A one-dimensional mixture of three Fermi gases with contact repulsion

Spinless particles fill an infinite line, with ħ = 1, total density 1 and pair potentials λc δ(x − x′). We bound the ground-state energy per particle, E, at λ = 0.05, 0.2, 0.5 and 2.

Species | Density | Mass | c with A | c with B | c with C
A (fermion) | 0.3 | 1 | – | 4 | 2
B (fermion) | 0.6 | 1 | 4 | – | 5
C (fermion) | 0.1 | 1 | 2 | 5 | –

Bounds on E and e(γ) are rounded outwards (lower ones down, upper ones up). Gaps come from the printed numbers.

A Lieb–Liniger gas of density n, inverse mass μ and coupling g has the energy density μn³e(γ)/2, with γ = g/(μn). Here e rises from γ at weak coupling to π²/3, and is enclosed from its integral equation, at the unrounded γ. The lowest state of any symmetry is bosonic, so this is a lower bound for any set of species that share μ and g. Split H into such pieces, where the μ's of those that hold a species add to at most its 1/mass, and the g's of those that hold a pair to at most its λc. The pieces' energies add to a lower bound. Like fermions never meet, so their coupling counts as ∞.

λ | Piece | n | μ | g | γ | e(γ) ≥ | Energy
0.05 | ABC | 1 | 0.023 | 0.1 | 4.35 | 1.653205 | 0.0190119
0.05 | AB | 0.9 | 0.018 | 0.1 | 6.17 | 1.941616 | 0.0127389
0.05 | BC | 0.7 | 0.013 | 0.15 | 16.5 | 2.624871 | 0.0058521
0.05 | A | 0.3 | 0.959 | ∞ | ∞ | 3.289868 | 0.0425923
0.05 | B | 0.6 | 0.946 | ∞ | ∞ | 3.289868 | 0.3361192
0.05 | C | 0.1 | 0.964 | ∞ | ∞ | 3.289868 | 0.0015857
So E ≥ 0.4179.
0.2 | ABC | 1 | 0.093 | 0.4 | 4.30 | 1.644 | 0.0764
0.2 | AB | 0.9 | 0.073 | 0.4 | 6.09 | 1.930 | 0.0514
0.2 | BC | 0.7 | 0.05 | 0.6 | 17.1 | 2.646 | 0.0227
0.2 | A | 0.3 | 0.834 | ∞ | ∞ | 3.289 | 0.0370
0.2 | B | 0.6 | 0.784 | ∞ | ∞ | 3.289 | 0.2785
0.2 | C | 0.1 | 0.857 | ∞ | ∞ | 3.289 | 0.0014
So E ≥ 0.467.
0.5 | ABC | 1 | 0.23 | 1 | 4.35 | 1.653 | 0.1901
0.5 | AB | 0.9 | 0.18 | 1 | 6.17 | 1.941 | 0.1273
0.5 | BC | 0.7 | 0.13 | 1.5 | 16.5 | 2.624 | 0.0585
0.5 | A | 0.3 | 0.59 | ∞ | ∞ | 3.289 | 0.0262
0.5 | B | 0.6 | 0.46 | ∞ | ∞ | 3.289 | 0.1634
0.5 | C | 0.1 | 0.64 | ∞ | ∞ | 3.289 | 0.0011
So E ≥ 0.566.
2 | ABC | 1 | 0.57 | 4 | 7.02 | 2.044 | 0.583
2 | AB | 0.9 | 0.423 | 4 | 10.5 | 2.345 | 0.362
2 | BC | 0.7 | 0.0026 | 6 | 3300 | 3.285 | 0.001
2 | A | 0.3 | 0.007 | ∞ | ∞ | 3.289 | 0.0003
2 | B | 0.6 | 0.0044 | ∞ | ∞ | 3.289 | 0.002
2 | C | 0.1 | 0.4274 | ∞ | ∞ | 3.289 | 0.001
So E ≥ 0.94.

From above, a group of species shares one Lieb–Liniger wavefunction, with μ averaged over its particles and g over its pairs. Groups that overlap are independent, and add the mean field λc n n′ for each two of their species. Separate domains divide the line; n is then the density inside one, and its energy is weighted by its share.

λ | Group | Domain (share) | n | μ | g | γ | e(γ) ≤ | Energy
0.05 | A | 1 (1) | 0.3 | 1 | ∞ | ∞ | 3.290 | 0.04442
0.05 | B | 1 (1) | 0.6 | 1 | ∞ | ∞ | 3.290 | 0.35532
0.05 | C | 1 (1) | 0.1 | 1 | ∞ | ∞ | 3.290 | 0.00165
Mean field adds 0.05400, so E ≤ 0.4554.
0.2 | A | 1 (1) | 0.3 | 1 | ∞ | ∞ | 3.290 | 0.0444
0.2 | B | 1 (1) | 0.6 | 1 | ∞ | ∞ | 3.290 | 0.3553
0.2 | C | 1 (1) | 0.1 | 1 | ∞ | ∞ | 3.290 | 0.0016
Mean field adds 0.2160, so E ≤ 0.618.
0.5 | A | 1 (1) | 0.3 | 1 | ∞ | ∞ | 3.290 | 0.0444
0.5 | B | 1 (1) | 0.6 | 1 | ∞ | ∞ | 3.290 | 0.3553
0.5 | C | 1 (1) | 0.1 | 1 | ∞ | ∞ | 3.290 | 0.0016
Mean field adds 0.5400, so E ≤ 0.942.
2 | A | 1 (0.37) | 30/37 | 1 | ∞ | ∞ | 3.290 | 0.324
2 | C | 1 (0.37) | 10/37 | 1 | ∞ | ∞ | 3.290 | 0.012
2 | B | 2 (0.63) | 20/21 | 1 | ∞ | ∞ | 3.290 | 0.895
Mean field adds 0.324, so E ≤ 1.56.

Method | λ = 0.05 | λ = 0.2 | λ = 0.5 | λ = 2
E ≥, pieces of one species (0.02 s per λ) | 0.4013 | 0.401 | 0.401 | 0.40
E ≥, pieces of up to two species (0.05 s) | 0.4151 | 0.456 | 0.539 | 0.82
E ≥, pieces of up to three species (0.06 s) | 0.4179 | 0.467 | 0.566 | 0.94
E ≤, all independent | 0.4554 | 0.618 | 0.942 | 2.57
E ≤, one group | 1.6450 | 1.645 | 1.645 | 1.65
E ≤, all apart | 1.6450 | 1.645 | 1.645 | 1.65
E ≤, best grouping | 0.4554 | 0.618 | 0.942 | 1.56
best gap/upper bound | 8.2% | 24% | 40% | 40%